Raising a lower bound a few operators at a time: two Se–H σ bonds of hydrogen selenide with its H2–Se–H3 angle at 155°

Hydrogen selenide (H₂Se, SMILES [SeH2]), with its H2–Se–H3 angle set to 155°. Bond lengths in Å: Se–H2, Se–H3 1.44. We keep 4 electrons in 4 localized RHF/def2-SVP orbitals, and freeze the other 32. Filled in the mean field: 1 = σ(Se–H2), 2 = σ(Se–H3). Empty: 3 = σ*(Se–H2), 4 = σ*(Se–H3).

Let a_p and b_p remove an up and a down electron from orbital p, and E_pq = a_p†a_q + b_p†b_q. Then H = Σ h_pq E_pq + ½ Σ (pq|rs) (E_pq E_rs − δ_qr E_ps) is defined by these rounded integrals, with h_pq = h_qp and (pq|rs) = (qp|rs) = (rs|pq). Any others are set to zero. That can drop small repulsion integrals. With that and the rounding, this H is only a model of the active space. Energies are in millihartree.
h11 = −1879, h22 = −1879, h33 = −1174, h44 = −1174, h12 = −87, h13 = −79, h14 = −29, h23 = −29, h24 = −79, h34 = −175
(11|11) = 582, (11|22) = 301, (11|33) = 529, (11|44) = 298, (22|22) = 582, (22|33) = 298, (22|44) = 529, (33|33) = 541, (33|44) = 293, (44|44) = 541
(12|12) = 15, (13|13) = 128, (14|14) = 20, (23|23) = 20, (24|24) = 128, (34|34) = 10
(11|12) = 5, (11|13) = −39, (11|14) = −28, (11|23) = 39, (11|24) = 64, (22|12) = 5, (22|13) = 64, (22|14) = 39, (22|23) = −28, (22|24) = −39, (33|12) = −4, (33|13) = −82, (33|14) = −23, (33|23) = 32, (33|24) = 55, (33|34) = −5, (44|12) = −4, (44|13) = 55, (44|14) = 32, (44|23) = −23, (44|24) = −82, (44|34) = −5
(12|13) = 21, (12|14) = 10, (12|23) = 10, (12|24) = 21, (12|34) = 8, (13|14) = 14, (13|23) = −11, (13|24) = 13, (14|24) = −11, (14|34) = 9, (23|24) = 14, (23|34) = 9

E₀ is the lowest energy of this finite-basis H for 4 electrons with total spin 0. ⟨H⟩ is linear in the moments γ_pq = ⟨E_pq⟩ and Γ(pq|rs) = ⟨E_pq E_rs⟩ − δ_qr γ_ps, the spin-free one- and two-electron reduced density matrices (RDMs). As H is real, we can take the state to be real, with γ_pq = γ_qp and Γ(pq|rs) = Γ(rs|pq) = Γ(qp|sr). Minimizing ⟨H⟩ over all values of the moments that meet a chosen set of necessary conditions is a semidefinite program, and gives a lower bound (the variational 2-RDM method, or bootstrap).

Our operators are the excitations E_pq, the triplet excitations M_pq = √6 b_p†a_q, the singlet pairs S_pq = b_q a_p + b_p a_q, the triplet pairs T_pq = √6 a_q a_p, the hole pairs S† and T†, and c_p = √2 a_p and c†. The square roots only clear fractions. Averaging a state over all directions of its spin leaves γ and Γ unchanged, so we always do so, for trial states too. Then γ and Γ determine the averages of our operators' products. Normal ordering gives
⟨E_pq†E_rs⟩ = δ_pr γ_qs + Γ(qp|rs)
⟨M_pq†M_rs⟩ = 3δ_pr γ_qs − Γ(qp|rs) − 2Γ(qs|rp)
⟨S_pq†S_rs⟩ = Γ(pr|qs) + Γ(ps|qr)
For holes, add 2δ_pq w_rs + 2δ_rs w_pq − δ_ps w_rq − δ_rq w_ps to each Γ(pq|rs), where w = δ − γ.

The N-representability conditions that we impose are:
- Sum rules, two for the number of electrons and one for the total spin: Σ γ_pp = 4, Σ_r Γ(pq|rr) = 3γ_pq and Σ_r Γ(pr|rq) = 0.
- Box bounds: 0 ≤ γ_pp ≤ 2, 0 ≤ Γ(pp|qq) ≤ 4, and any other γ is within ±1 and Γ within ±2.
- ⟨A†A⟩ ≥ 0 for each single operator A above.
- The square O†O has ⟨O†O⟩ ≥ 0 for every real combination O of the operators in a chosen basis, so that their moment matrix ⟨A†B⟩ is positive semidefinite. It has a block for each type of operator, and the constant 1 counts as type E. Complete blocks give the P (S, T), Q (S†, T†) and G (E, M) conditions.

This H is small enough to diagonalize, so we do that first. To make a trial state, we take the main kets of the exact lowest state, and optimize and round their amplitudes. This trial state, which we don't normalize, gives an upper bound. In its kets, pq creates the singlet pair a_p†b_q† + a_q†b_p†, and pp creates a_p†b_p†.
ψ = 200|11 22⟩ − 20|11 44⟩ − 20|22 33⟩ − 5|11 34⟩ − 5|22 34⟩ − 3|11 33⟩ − 3|12 33⟩ − 3|12 44⟩ − 3|22 44⟩ + |14 23⟩
Its energy is U ≈ −5206.565, and its correlation energy, counted from its first ket, is 29. The orbitals hold 1.98, 1.98, 0.02 and 0.02 electrons. By the gap we mean U minus the lower bound, and by a gain or loss a rise or fall of the lower bound. We also solve with complete blocks beforehand, and use that bound and E₀ to judge our progress and decide when to stop.

We start with the operators that act on a single orbital:
Complete blocks: c, c†
Block E: 1, E11, E22, E33, E44
Block M: M11, M22, M33, M44
Block S: S11, S22, S33, S44
Block S†: S11†, S22†, S33†, S44†
The bound is then −9430.

At each step we look for single operators or small groups that would rule out the current minimizer, and shortlist them, mainly by cheap estimates that use ψ. We try each candidate by solving again, and keep the one that raises the bound most per operator. Those that we show or work through are picked afterwards: the winner, and a sample that favours large gains and violations. Choices are made before rounding, and ties or very near ties are broken arbitrarily. Gains, losses and computed bounds follow from the rounded gaps, so a very small gain or loss shows as zero. Moments, matrix entries, weights and other diagnostics are each rounded from unrounded values, so they can disagree in the last digits, or show as zero when small. Numbers are computed in floating point unless they are called proved. Proved bounds are rounded outwards, and the windows between them come from the printed numbers, as do percentages. By the minimizer we mean the optimal moments, taken near their analytic centre if they aren't unique.

The dual solution is a certificate: it writes ⟨H⟩ as the bound plus nonnegative terms, such as weighted squares. A term's slack is its value in ψ, so the slacks add up to the gap and show where the bound, or ψ, falls short. In a tight certificate, an operator's square can therefore have a large weight only if the operator nearly annihilates ψ. A certificate's split into squares isn't unique, so squares that we quote in different places can come from different splits.

Step 1. The gap is 4223. We try 43 candidates, and show 8.
Terms with most slack, taking at most one from each block: 148(2 − Γ(13|33)) has 296; 148(2 − Γ(24|44)) has 296; 91(2 − Γ(11|14)) has 183.
(a) The minimizer has Γ(23|33) = −2 (0.00 in ψ; coefficient 64 in ⟨H⟩, counting every term with this moment), Γ(24|33) = −2 (0.00 in ψ; coefficient 110 in ⟨H⟩), Γ(23|42) = −2 (−0.01 in ψ; coefficient 28 in ⟨H⟩), γ33 = 0.04, γ34 = 0.04, γ44 = 0.04, Γ(23|32) = −0.04, Γ(24|42) = 0 and Γ(33|33) = 0.04. For O = E23 + E24 + E33,
⟨O†O⟩ = [γ33 + Γ(23|32)] + [γ44 + Γ(24|42)] + [γ33 + Γ(33|33)] + 2[γ34 + Γ(23|42)] + 2Γ(23|33) + 2Γ(24|33) = 0.00 + 0.04 + 0.08 − 3.92 − 4.00 − 4.00 = −11.80, against 0.1 in ψ.
Adding E23 and E24 would constrain Γ(24|44), Γ(22|23), Γ(11|24), Γ(23|44) and 5 more, whose box-bound terms have slack 296 + 183 + 151 + 131 + 451 = 1212. They gain 1584, and separately they gain 486 and 1026.
(b) The minimizer has Γ(12|31) = −2 (0.00 in ψ; coefficient 42 in ⟨H⟩), Γ(11|23) = −2 (0.00 in ψ; coefficient 78 in ⟨H⟩), γ11 = 1.96, Γ(11|11) = 1.96 and Γ(22|33) = 0.07. For O = M11 − M23,
⟨O†O⟩ = [3γ11 − 3Γ(11|11)] + [3γ33 − 2Γ(22|33) − Γ(23|32)] + 2[Γ(11|23) + 2Γ(12|31)] = 0.00 + 0.02 − 12.00 = −11.98, against less than 0.1 in ψ.
Adding M23 would constrain Γ(22|23), Γ(23|44), Γ(11|23), Γ(23|33) and 2 more, whose box-bound terms have slack 183 + 131 + 117 + 57 + 84 = 572. It gains 366.
(c) The minimizer has Γ(13|33) = 2 (0.00 in ψ; coefficient −164 in ⟨H⟩) and Γ(13|31) = 0. For O = E13 − E33,
⟨O†O⟩ = [γ33 + Γ(13|31)] + [γ33 + Γ(33|33)] − 2Γ(13|33) = 0.04 + 0.08 − 4.00 = −3.88, against 0.07 in ψ.
Adding E13 would constrain Γ(13|33), Γ(13|22), Γ(11|13) and Γ(13|44), whose box-bound terms have slack 296 + 151 + 124 + 115 = 686. It gains 1026.
Gains from other candidates: M13 → 999; M13 and M24 → 2031; M14 → 366; M24 → 999; S13 → 1000.
We keep E13, which moves an electron from σ*(Se–H2) to σ(Se–H2). Since E13 takes an electron from the nearly empty σ*(Se–H2), it nearly annihilates ψ, and its square averages to only 0.021 there. The new certificate has E13 in the square of E22 + 0.94 E44 + 0.53 E13 − 2.54 + …, with weight 293.

In tables, O combines the new operators, and perhaps some already in the basis, so that its square has a negative average at the minimizer.

Step 2. The gap is 3197. We try 40 candidates, and show 8.
Slack in each block or other part of the certificate, leaving out any that rounds to zero: box bounds 3179, single operators 1, E 4, S 1, S† 7, c 4, c† 1.
The off-diagonal moments that lower the minimizer's energy most, relative to ψ, are Γ(24|44) = 2 (0.00 in ψ; coefficient −164 in ⟨H⟩), Γ(11|24) = −2 (0.00 in ψ; coefficient 128 in ⟨H⟩), Γ(24|33) = −2 (0.00 in ψ; coefficient 110 in ⟨H⟩) and Γ(11|23) = −2 (0.00 in ψ; coefficient 78 in ⟨H⟩).
The minimizer has Γ(12|22) = −1.92 (0.00 in ψ; coefficient 10 in ⟨H⟩), γ11 = 1.94, γ12 = 0.05, γ22 = 1.95, Γ(11|22) = 3.88, Γ(12|21) = −1.94 and Γ(22|22) = 1.95. For O = M21 − M22,
⟨O†O⟩ = [3γ11 − 2Γ(11|22) − Γ(12|21)] + [3γ22 − 3Γ(22|22)] − 2[3γ12 − 3Γ(12|22)] = 0.00 + 0.00 − 11.82 = −11.82, against less than 0.1 in ψ.
Adding M21 would constrain Γ(12|33) and Γ(12|44), whose box-bound terms have slack 80 + 80 = 160. It gains 155.
Other candidates:
add | O | ⟨O†O⟩ | in ψ | gain
E23, E24 | E23 + E24 − E44 | −12 | 0.1 | 1687
E24 | E24 + 0.7 E33 − 0.7 E44 | −5.5 | 0.06 | 1070
M12 | M11 − M12 | −12 | <0.1 | 155
M14 | M11 + M14 | −12 | <0.1 | 365
M14, M23, M41 | M11 − 0.9 M23 + 0.7 M14 + 0.5 M41 | −32 | 1.5 | 760
M24 | M11 − M24 | −12 | 0.1 | 996
S24 | S24 − S44 | −7.9 | 0.04 | 1001
We keep E24, which moves an electron from σ*(Se–H3) to σ(Se–H3). Since E24 takes an electron from the nearly empty σ*(Se–H3), it nearly annihilates ψ, and its square averages to only 0.021 there. The new certificate has E24 in the square of E44 − 0.98 E24 − 0.09 E13 − 1.3 + …, with weight 148, and its cross terms with E24 supply all of the coefficient 26 of Γ(13|42) in ⟨H⟩.

Step 3. The gap is 2127. We try 40 candidates, and show 13.
Terms with most slack: 92(2 − Γ(11|14)) has 184; 92(2 − Γ(22|23)) has 184.
(a) The minimizer has Γ(12|14) = −2 (0.00 in ψ; coefficient 20 in ⟨H⟩), γ11 = 1.91, γ22 = 1.91, γ44 = 0.09, Γ(11|11) = 1.91, Γ(22|44) = 0.03 and Γ(24|42) = −0.01. For O = S11† + S24†,
⟨O†O⟩ = [4 − 4γ11 + 2Γ(11|11)] + [2 − γ22 − γ44 + Γ(22|44) + Γ(24|42)] + 4Γ(12|14) = 0.18 + 0.02 − 8.00 = −7.80, against 0.05 in ψ.
Adding S24† would constrain Γ(12|14) and Γ(23|43), whose box-bound terms have slack 40 + 36 = 76. It gains 75.
(b) The minimizer has Γ(11|14) = 2 (0.00 in ψ; coefficient −56 in ⟨H⟩) and Γ(14|22) = −2 (0.00 in ψ; coefficient 78 in ⟨H⟩). For A = E14, B = E11 and C = E22,
⟨A†A⟩ = γ44 + Γ(14|41) = 0.09
⟨A†B⟩ = γ14 + Γ(11|14) = 2, ⟨B†B⟩ = γ11 + Γ(11|11) = 3.83
⟨A†C⟩ = Γ(14|22) = −2, ⟨B†C⟩ = Γ(11|22) = 3.80, ⟨C†C⟩ = γ22 + Γ(22|22) = 3.83
So O = A − 0.7B + 0.7C has ⟨O†O⟩ = −5.5, against 0.05 in ψ.
Adding E14 would constrain Γ(11|14), Γ(14|33), Γ(14|22), Γ(14|44) and Γ(13|41), whose box-bound terms have slack 184 + 132 + 116 + 56 + 38 = 526. It gains 617.
Gains from other candidates: E23 → 617; E32 → 528; E34 → 231; E41 → 528; M14 → 365; M23 → 365; M34 → 149; M42 → 5; S23 → 301; S24 → 80; S23† → 318.
We keep E14, which moves an electron from σ*(Se–H3) to σ(Se–H2). The new certificate has E14 in the square of E22 + 0.77 E44 + 0.59 E14 − 0.2 E11 − 1.55 + …, with weight 105, and its cross terms with E14 supply −25 of the coefficient −56 of Γ(11|14) in ⟨H⟩.

Step 4. The gap is 1510. We try 39 candidates, and show 12.
Terms with most slack: 94(2 − Γ(22|23)) has 187; 68(2 − Γ(23|44)) has 136.
(a) The minimizer has Γ(23|24) = −2 (−0.05 in ψ; coefficient 28 in ⟨H⟩), Γ(23|44) = 2 (0.00 in ψ; coefficient −46 in ⟨H⟩), γ22 = 1.82, γ44 = 0.18, Γ(23|32) = −0.03, Γ(24|42) = −0.04, Γ(24|44) = 0.17 and Γ(44|44) = 0.18. For O = E24 + E32 − 0.9 E44,
⟨O†O⟩ = [γ44 + Γ(24|42)] + [γ22 + Γ(23|32)] + 0.81[γ44 + Γ(44|44)] + 2Γ(23|24) − 1.8Γ(24|44) − 1.8Γ(23|44) = 0.14 + 1.79 + 0.29 − 4.00 − 0.31 − 3.60 = −5.69, against 1.9 in ψ.
Adding E32 would constrain Γ(22|23), Γ(23|44), Γ(11|23), Γ(23|24) and 2 more, whose box-bound terms have slack 187 + 136 + 112 + 55 + 96 = 586. It gains 509.
(b) The minimizer has Γ(12|31) = −2 (0.00 in ψ; coefficient 42 in ⟨H⟩), Γ(11|23) = −2 (0.00 in ψ; coefficient 78 in ⟨H⟩), γ11 = 1.82, γ33 = 0.18, Γ(11|11) = 1.82 and Γ(22|33) = 0.06. For O = M11 − M23,
⟨O†O⟩ = [3γ11 − 3Γ(11|11)] + [3γ33 − 2Γ(22|33) − Γ(23|32)] + 2[Γ(11|23) + 2Γ(12|31)] = 0.00 + 0.45 − 12.00 = −11.55, against less than 0.1 in ψ.
Adding M23 would constrain Γ(22|23), Γ(23|44), Γ(11|23), Γ(12|31) and 2 more, whose box-bound terms have slack 187 + 136 + 112 + 53 + 84 = 572. It gains 363.
(c) The minimizer has Γ(13|32) = 2 (0.00 in ψ; coefficient −22 in ⟨H⟩), Γ(23|33) = −2 (0.00 in ψ; coefficient 64 in ⟨H⟩), Γ(13|31) = −0.04, Γ(13|33) = 0.15 and Γ(33|33) = 0.18. For O = E23 − 0.7 E13 + 0.7 E33,
⟨O†O⟩ = [γ33 + Γ(23|32)] + 0.49[γ33 + Γ(13|31)] + 0.49[γ33 + Γ(33|33)] − 1.4Γ(13|32) + 1.4Γ(23|33) − 0.98Γ(13|33) = 0.15 + 0.07 + 0.18 − 2.80 − 2.80 − 0.15 = −5.35, against 0.04 in ψ.
Adding E23 would constrain Γ(22|23), Γ(23|44), Γ(11|23), Γ(13|32) and 2 more, whose box-bound terms have slack 187 + 136 + 112 + 80 + 129 = 644. It gains 620.
Gains from other candidates: M23, M32 and M41 → 458; M24 → 18; M32 → 341; M41 → 82; S23 → 299; S23 and S24 → 421; S23, S24 and S34 → 725; S34 → 168; S23† → 315.
We keep E23, which moves an electron from σ*(Se–H2) to σ(Se–H3). The new certificate has E23 in the square of E22 + 0.76 E44 − 0.74 E23 − 0.28 E11 − 1.48 + …, with weight 81, and its cross terms with E23 supply 33 of the coefficient 78 of Γ(11|23) in ⟨H⟩.

Step 5. The gap is 890. We try 38 candidates, and show 12.
Slack by part: box bounds 808, E 13, S 29, S† 30, c 7, c† 3.
Terms with most slack: 42(2 + Γ(12|13)) has 84; 42(2 + Γ(12|42)) has 84; 28(2 + Γ(13|14)) has 55.
(a) The minimizer has Γ(13|24) = −2 (−0.01 in ψ; coefficient 26 in ⟨H⟩), γ22 = 1.72, γ33 = 0.28, Γ(13|31) = −0.09 and Γ(24|42) = −0.09. For O = E13 + 0.7 E42,
⟨O†O⟩ = [γ33 + Γ(13|31)] + 0.49[γ22 + Γ(24|42)] + 1.4Γ(13|24) = 0.19 + 0.80 − 2.80 = −1.81, against 1.0 in ψ.
Adding E42 would constrain Γ(23|24), Γ(13|24) and Γ(14|24), whose box-bound terms have slack 55 + 52 + 43 = 150. It gains 179.
(b) The minimizer has Γ(12|31) = −2 (0.00 in ψ; coefficient 42 in ⟨H⟩), Γ(12|32) = −2 (0.00 in ψ; coefficient 20 in ⟨H⟩), γ23 = −0.03, Γ(12|21) = −1.61, Γ(13|32) = −0.18 and Γ(23|32) = −0.01. For O = E12 + 0.7 E13 + 0.7 E23,
⟨O†O⟩ = [γ22 + Γ(12|21)] + 0.49[γ33 + Γ(13|31)] + 0.49[γ33 + Γ(23|32)] + 1.4[γ23 + Γ(12|31)] + 1.4Γ(12|32) + 0.98Γ(13|32) = 0.11 + 0.09 + 0.13 − 2.84 − 2.80 − 0.18 = −5.49, against 0.03 in ψ.
Adding E12 would constrain Γ(12|42), Γ(12|31), Γ(12|32) and Γ(12|41), whose box-bound terms have slack 84 + 46 + 40 + 4 = 174. It gains 216.
(c) The minimizer has Γ(12|31) = −2 (0.00 in ψ; coefficient 42 in ⟨H⟩) and Γ(12|34) = −2 (0.00 in ψ; coefficient 16 in ⟨H⟩). For A = M23, B = M11 and C = M14,
⟨A†A⟩ = 3γ33 − 2Γ(22|33) − Γ(23|32) = 0.80
⟨A†B⟩ = −Γ(11|23) − 2Γ(12|31) = 4.24, ⟨B†B⟩ = 3γ11 − 3Γ(11|11) = 0
⟨A†C⟩ = −2Γ(12|34) − Γ(14|32) = 4.26, ⟨B†C⟩ = 3γ14 − 3Γ(11|14) = −0.47, ⟨C†C⟩ = 3γ44 − 2Γ(11|44) − Γ(14|41) = 0.80
So O = A − 0.8B − 0.7C has ⟨O†O⟩ = −12, against less than 0.1 in ψ.
Adding M14 and M23 would constrain Γ(12|24), Γ(12|31), Γ(13|34), Γ(24|43) and Γ(12|34), whose box-bound terms have slack 46 + 46 + 38 + 38 + 32 = 200. They gain 208, and separately they gain 90 and 90.
Gains from other candidates: E12, E21 and E31 → 618; E12, E21 and E42 → 618; E21 → 216; M12 → 0; M14 → 90; M23 → 90; S14 → 78; S34 → 97; S34† → 114.
We keep E12, which moves an electron from σ(Se–H3) to σ(Se–H2).

Step 6. The gap is 674. We try 37 candidates, and show 6.
Off the diagonal, the energy is lowered most by γ34 = 0.26 (0.01 in ψ; coefficient −350 in ⟨H⟩), Γ(12|13) = −2 (0.00 in ψ; coefficient 42 in ⟨H⟩), Γ(12|24) = −2 (0.00 in ψ; coefficient 42 in ⟨H⟩) and Γ(13|13) = −0.68 (−0.20 in ψ; coefficient 128 in ⟨H⟩).
add | O | ⟨O†O⟩ | in ψ | gain
E21 | E21 + 0.7 E14 + 0.7 E24 | −5.5 | 0.03 | 224
E31 | E24 + E31 + 0.9 E14 | −5.9 | 1.9 | 265
E42 | E13 + E42 + 0.9 E23 | −5.9 | 1.9 | 260
M13, M24, M32 | M13 − M24 + 0.9 M32 | −25 | 4.5 | 150
S24 | S24 + 0.9 S33 | −6.7 | 0.04 | 89
S34 | S34 + 0.7 S11 | −3.8 | 1.8 | 99
We keep E31, which moves an electron from σ(Se–H2) to σ*(Se–H2).

Step 7. The gap is 409. We try 36 candidates, and show 8.
Terms with most slack: 38(2 − Γ(13|34)) has 75; 28(2 + Γ(23|24)) has 55; 22(2 − Γ(14|24)) has 43.
(a) The minimizer has Γ(12|34) = −2 (0.00 in ψ; coefficient 16 in ⟨H⟩), γ22 = 1.90, γ33 = 0.10, Γ(12|21) = −1.84 and Γ(34|43) = −0.06. For O = E12 + E43,
⟨O†O⟩ = [γ22 + Γ(12|21)] + [γ33 + Γ(34|43)] + 2Γ(12|34) = 0.06 + 0.04 − 4.00 = −3.90, against 0.06 in ψ.
Adding E43 would constrain Γ(13|34), Γ(14|34) and Γ(12|34), whose box-bound terms have slack 75 + 36 + 32 = 143. It gains 157.
(b) The minimizer has Γ(12|24) = −2 (0.00 in ψ; coefficient 42 in ⟨H⟩), Γ(23|24) = −2 (−0.05 in ψ; coefficient 28 in ⟨H⟩), Γ(12|32) = −0.04, Γ(23|32) = −0.03 and Γ(24|42) = −0.03. For O = E12 + E23 + E42,
⟨O†O⟩ = [γ22 + Γ(12|21)] + [γ33 + Γ(23|32)] + [γ22 + Γ(24|42)] + 2Γ(12|32) + 2Γ(12|24) + 2Γ(23|24) = 0.06 + 0.07 + 1.87 − 0.08 − 4.00 − 4.00 = −6.08, against 1.9 in ψ.
Adding E42 would constrain Γ(23|24), Γ(14|24) and Γ(12|24), whose box-bound terms have slack 55 + 43 + 9 = 107. It gains 187.
(c) The minimizer has γ44 = 0.12, Γ(11|44) = 0.05, Γ(14|22) = −0.09, Γ(14|41) = −0.03 and Γ(22|22) = 1.90. For O = M14 − M22,
⟨O†O⟩ = [3γ44 − 2Γ(11|44) − Γ(14|41)] + [3γ22 − 3Γ(22|22)] + 2[2Γ(12|24) + Γ(14|22)] = 0.29 + 0.00 − 8.18 = −7.89, against 0.01 in ψ.
Adding M14 would constrain Γ(13|34) and Γ(12|24), whose box-bound terms have slack 75 + 9 = 84. It gains 85.
Gains from other candidates: E34 → 147; M13 → 4; S24 → 79; S24† → 74; S34† → 53.
We keep E42, which moves an electron from σ(Se–H3) to σ*(Se–H3). The new certificate has E42 in the square of E24 − 0.9 E44 + 0.65 E12 + 0.31 E42 + 1.02 + …, with weight 105, and its cross terms with E42 supply all of the coefficient 42 of Γ(12|24) in ⟨H⟩.

Step 8. The gap is 222.1. We try 35 candidates, and show 11.
(a) The minimizer has Γ(12|34) = −2 (0.00 in ψ; coefficient 16 in ⟨H⟩), γ22 = 1.95, γ33 = 0.08, Γ(12|21) = −1.90 and Γ(34|43) = −0.05. For O = E12 + E43,
⟨O†O⟩ = [γ22 + Γ(12|21)] + [γ33 + Γ(34|43)] + 2Γ(12|34) = 0.05 + 0.03 − 4.00 = −3.92, against 0.06 in ψ.
Adding E43 would constrain Γ(14|34) and Γ(12|34), whose box-bound terms have slack 36 + 32 = 68. It gains 73.6.
(b) The minimizer has Γ(12|43) = −2 (0.00 in ψ; coefficient 16 in ⟨H⟩), Γ(12|14) = −2 (0.00 in ψ; coefficient 20 in ⟨H⟩), Γ(14|34) = −2 (0.00 in ψ; coefficient 18 in ⟨H⟩), γ11 = 1.90, γ44 = 0.07 and Γ(14|41) = 0.01. For O = E14 + E21 + E43,
⟨O†O⟩ = [γ44 + Γ(14|41)] + [γ11 + Γ(12|21)] + [γ33 + Γ(34|43)] + 2Γ(12|14) + 2Γ(14|34) + 2Γ(12|43) = 0.08 + 0.00 + 0.03 − 4.00 − 4.00 − 4.00 = −11.89, against 0.1 in ψ.
Adding E21 and E43 would constrain Γ(12|14), Γ(14|34), Γ(12|43) and Γ(12|34), whose box-bound terms have slack 40 + 36 + 32 + 32 = 140. They gain 162.6, and separately they gain 61.2 and 73.6.
Gains from other candidates: E21 → 61.2; E34 → 76.2; M13 → 4.1; M23 and M34 → 35.7; S12 → 4.3; S24 → 74.3; S12† → 4.7; S13† → 34.8; S24† → 75.8.
We keep E21 and E43.

Step 9. The gap is 59.5. We try 32 candidates, and show 6.
Slack by part: box bounds 36, single operators 1, E 17, S 1, S† 2, c 3.
Off the diagonal, the energy is lowered most by Γ(23|43) = −2 (0.00 in ψ; coefficient 18 in ⟨H⟩), Γ(13|13) = −0.33 (−0.20 in ψ; coefficient 128 in ⟨H⟩), γ34 = 0.05 (0.01 in ψ; coefficient −350 in ⟨H⟩) and Γ(24|24) = −0.29 (−0.20 in ψ; coefficient 128 in ⟨H⟩).
add | O | ⟨O†O⟩ | in ψ | gain
E32 | E43 + 0.6 E32 | −1.7 | 0.73 | 40.6
E34 | E23 + E34 | −4.0 | 0.03 | 45.5
M23, M34 | M23 − M34 | −12 | 0.1 | 36.7
S24 | S24 + S33 | −7.9 | 0.04 | 36.5
S34 | S34 + 0.9 S44 + 0.3 S22 | −0.19 | 0.15 | 6.7
S24† | S24† + 0.6 S33† | −3.4 | 1.4 | 36.4
We keep E34, which moves an electron from σ*(Se–H3) to σ*(Se–H2).

If a square averages to −v at the minimizer, forcing it up to zero should raise the bound by about kv²/2, where k is its stiffness. A new operator often gains more than that, since it allows other squares too. One extra solve gives the stiffness of every square: 1/k = gᵀ(∇²Φ)⁻¹g, where g is the gradient of that average with respect to the independent moments, and Φ = −μ Σ log det is the interior-point solver's barrier, summed over the blocks and scalar inequalities, at the central path's point with μ = gap/200. These estimates can be a poor guide, so we leave them out at steps where box bounds account for much of the gap, and out of a step's table, or its set of worked examples, if that has an estimate far above the gap.

Step 10. The gap is 14.04. We try 33 candidates, and show 9.
Slack by part: E 12.3, M 0.1, S 0.6, S† 1.0.
Terms with most slack: the square of E44 + 0.94 E22 + 0.87 E14 − 2 + … with weight 91 has 4.8.
Off the diagonal, the energy is lowered most by Γ(13|13) = −0.26 (−0.20 in ψ; coefficient 128 in ⟨H⟩), Γ(24|24) = −0.26 (−0.20 in ψ; coefficient 128 in ⟨H⟩) and γ34 = 0.028 (0.012 in ψ; coefficient −350 in ⟨H⟩).
add | lowest eigenvector of the enlarged matrix | eigenvalue −v | eigenvector's square in ψ | k | kv²/2 | gain
M12 | 0.7 M22 − 0.6 M11 + 0.5 M12 − 0.08 M33 + … | −0.028 | 0.0060 | 1000 | 0.39 | 0.53
M13, M31, M41 | 0.9 M13 + 0.3 M33 − 0.1 M31 − 0.1 M44 + … | −0.057 | 0.022 | 800 | 1.3 | 2.43
M34 | 0.7 M33 − 0.6 M44 − 0.5 M34 − 0.08 M22 + … | −0.030 | 0.0050 | 1200 | 0.54 | 0.99
S12 | 0.7 S33 + 0.7 S44 − 0.2 S12 + 0.09 S11 + … | −0.069 | 0.041 | 450 | 1.1 | 2.32
S34 | 0.9 S34 + 0.3 S33 + 0.3 S44 + 0.1 S11 + … | −0.051 | 0.021 | 460 | 0.60 | 0.78
S12† | 0.9 S12† − 0.3 S11† − 0.3 S22† − 0.1 S33† + … | −0.038 | 0.024 | 410 | 0.30 | 0.20
S34† | 0.7 S11† + 0.7 S22† + 0.2 S34† + 0.09 S33† + … | −0.086 | 0.037 | 380 | 1.4 | 3.81
T13, T14, T23 | 0.8 T13 − 0.4 T14 − 0.4 T23 | −0.020 | 0.0059 | 8300 | 1.7 | 1.67
T14†, T23†, T24† | 0.8 T24† + 0.4 T23† + 0.4 T14† | −0.020 | 0.0059 | 8300 | 1.7 | 1.67
We keep S34†, which puts a singlet pair into σ*(Se–H2) and σ*(Se–H3). The new certificate has S34† in the square of S11† + S22† + 0.14 S33† + 0.13 S34† + …, with weight 48, and its cross terms with S34† supply 25 of the coefficient 28 of Γ(13|14) in ⟨H⟩.

Step 11. The gap is 10.23. We try 31 candidates, and show 6.
Off the diagonal, the energy is lowered most by Γ(13|13) = −0.25 (−0.20 in ψ; coefficient 128 in ⟨H⟩), Γ(24|24) = −0.25 (−0.20 in ψ; coefficient 128 in ⟨H⟩) and γ34 = 0.026 (0.012 in ψ; coefficient −350 in ⟨H⟩).
add | eigenvector | −v | in ψ | k | kv²/2 | gain
E32 | 0.8 E13 − 0.4 E24 − 0.2 E23 − 0.07 E32 + … | −0.010 | 0.0087 | 560 | 0.03 | 1.42
E41 | 0.8 E24 − 0.4 E13 − 0.2 E14 − 0.07 E41 + … | −0.010 | 0.0087 | 560 | 0.03 | 1.42
M12 | 0.7 M22 + 0.5 M12 − 0.4 M33 − 0.3 M11 + … | −0.028 | 0.0081 | 700 | 0.27 | 0.50
M34 | 0.7 M44 + 0.5 M34 − 0.5 M11 − 0.1 M22 + … | −0.028 | 0.0086 | 1000 | 0.39 | 0.52
S12 | 0.7 S33 + 0.7 S44 − 0.2 S12 + 0.1 S11 + … | −0.059 | 0.035 | 380 | 0.66 | 1.17
S13† | 0.8 S22† + 0.6 S13† + 0.1 S44† + 0.05 S34† + … | −0.022 | 0.0042 | 2600 | 0.63 | 0.85
We keep E32, which moves an electron from σ(Se–H3) to σ*(Se–H2).

Steps 12 to 15, showing only what we keep:
step | gap | add | O | ⟨O†O⟩ | in ψ | gain
12 | 8.81 | E41 | E24 − 0.4 E14 − 0.3 E43 + 0.15 E42 − 0.07 E41 | −0.0060 | 0.013 | 1.39
13 | 7.42 | S34 | S33 − 0.7 S34 + 0.1 S11 | −0.022 | 0.0030 | 1.61
14 | 5.81 | S13† | S13† + S22† + 0.1 S44† | −0.037 | 0.0083 | 1.07
15 | 4.74 | M34 | M44 − 0.5 M11 + 0.5 M34 | −0.015 | 0.0070 | 0.49

With 16 operators added, the bound is −5210.82 and the gap is 4.25. We stop here to keep the program small.

To judge what completing one block would gain, we can add up kv²/2 over the negative eigenvectors that it would have at the last minimizer:
block | lowest eigenvalue | Σ kv²/2 | gain
M | −0.037 | 0.80 | 2.76
S | −0.026 | 1.0 | 1.80
S† | −0.025 | 0.35 | 1.10
T | −0.024 | 0.91 | 1.19
T† | −0.024 | 0.91 | 1.19
Completing every block, which gives all of P, Q and G, would leave a gap of 0.721. Adding the T1 and T2 conditions as well, ⟨O†O + OO†⟩ ≥ 0 for every cubic O, would leave 0.472.

Call an orbital full if it holds over 1.5 electrons in ψ, empty if under 0.5, and otherwise half-full. This is what the bound loses when a whole class of operators is taken out of the basis, leaving aside the constant and any linear operators:
block | takes electrons from | puts them into | operators | loss
E | full | full | 4 | 1450
E | empty | full | 4 | 558
E | full | empty | 4 | 154.8
E | empty | empty | 4 | 1103
M | full | full | 2 | 1.55
M | empty | empty | 3 | 1.89
S | full, full | – | 2 | 1.48
S | empty, empty | – | 3 | 2.07
S† | – | full, full | 2 | 3.81
S† | – | empty, full | 1 | 0.83
S† | – | empty, empty | 3 | 3.81

Every eigenstate is also stationary, with ⟨[H, E_pq]⟩ = 0, which is linear in the same moments.
This is what the most violated of these conditions would have gained at step 7, where the gap was 409 and our choice gained 187:
condition | value at the minimizer | gain
⟨[H, E12]⟩ = 0 | −470 | 10
⟨[H, E13]⟩ = 0 | 44 | 0
⟨[H, E14]⟩ = 0 | 741 | 0
⟨[H, E23]⟩ = 0 | 183 | 0
⟨[H, E34]⟩ = 0 | −218 | 0
Imposing them for all p and q gains 24 at that step, 0.08 with the final basis, and 0.000 with complete blocks.

The sum-of-squares certificate for the conditions that we chose, rounded to rational numbers and verified in exact arithmetic, proves E₀ ≥ −5210.82. These are some of its main squares:
weight | operator | slack
344 | E44 + 0.95 E22 − 0.37 E24 − 2.04 + … | 0.31
312 | E13 − 0.23 E14 + 0.15 E24 − 0.22 + … | 0.66
260 | E24 + 0.15 E12 + 0.12 E34 − 0.33 + … | 0.59
87 | S22† + 0.26 S13† + 0.24 S11† + 0.12 S44† + … | 0.16
70 | S11† + 0.11 S33† + 0.07 S34† + … | 0.12
58 | S33 − 0.6 S34 + 0.19 S44 + 0.09 S11 + … | 0.15
The sum E22 + E44 counts the electrons in σ(Se–H3) and σ*(Se–H3) together, and that number fluctuates much less than its parts: its variance is 0.0051 in ψ, against 0.044 for E44 alone.
To see why S22† and S44† go together, note that S22†|11 44⟩ = S44†|11 22⟩. These kets have amplitudes −20 and 200 in ψ, so they cancel in S22† + 0.1 S44†. Its square averages to 0.0062 in ψ, against 0.045 for S22† alone.
Note that S11†|22 33⟩ = S33†|11 22⟩. These kets have amplitudes −20 and 200 in ψ, so they cancel in S11† + 0.1 S33†. Its square averages to 0.0062 in ψ, against 0.045 for S11† alone.

With the trial state, we have proved −5210.82 ≤ E₀ ≤ −5206.56, a window of 4.26, or 15% of ψ's correlation energy. Our earlier diagonalization gave E₀ ≈ −5207.04, so the lower bound is off by 3.78 and the upper by 0.48.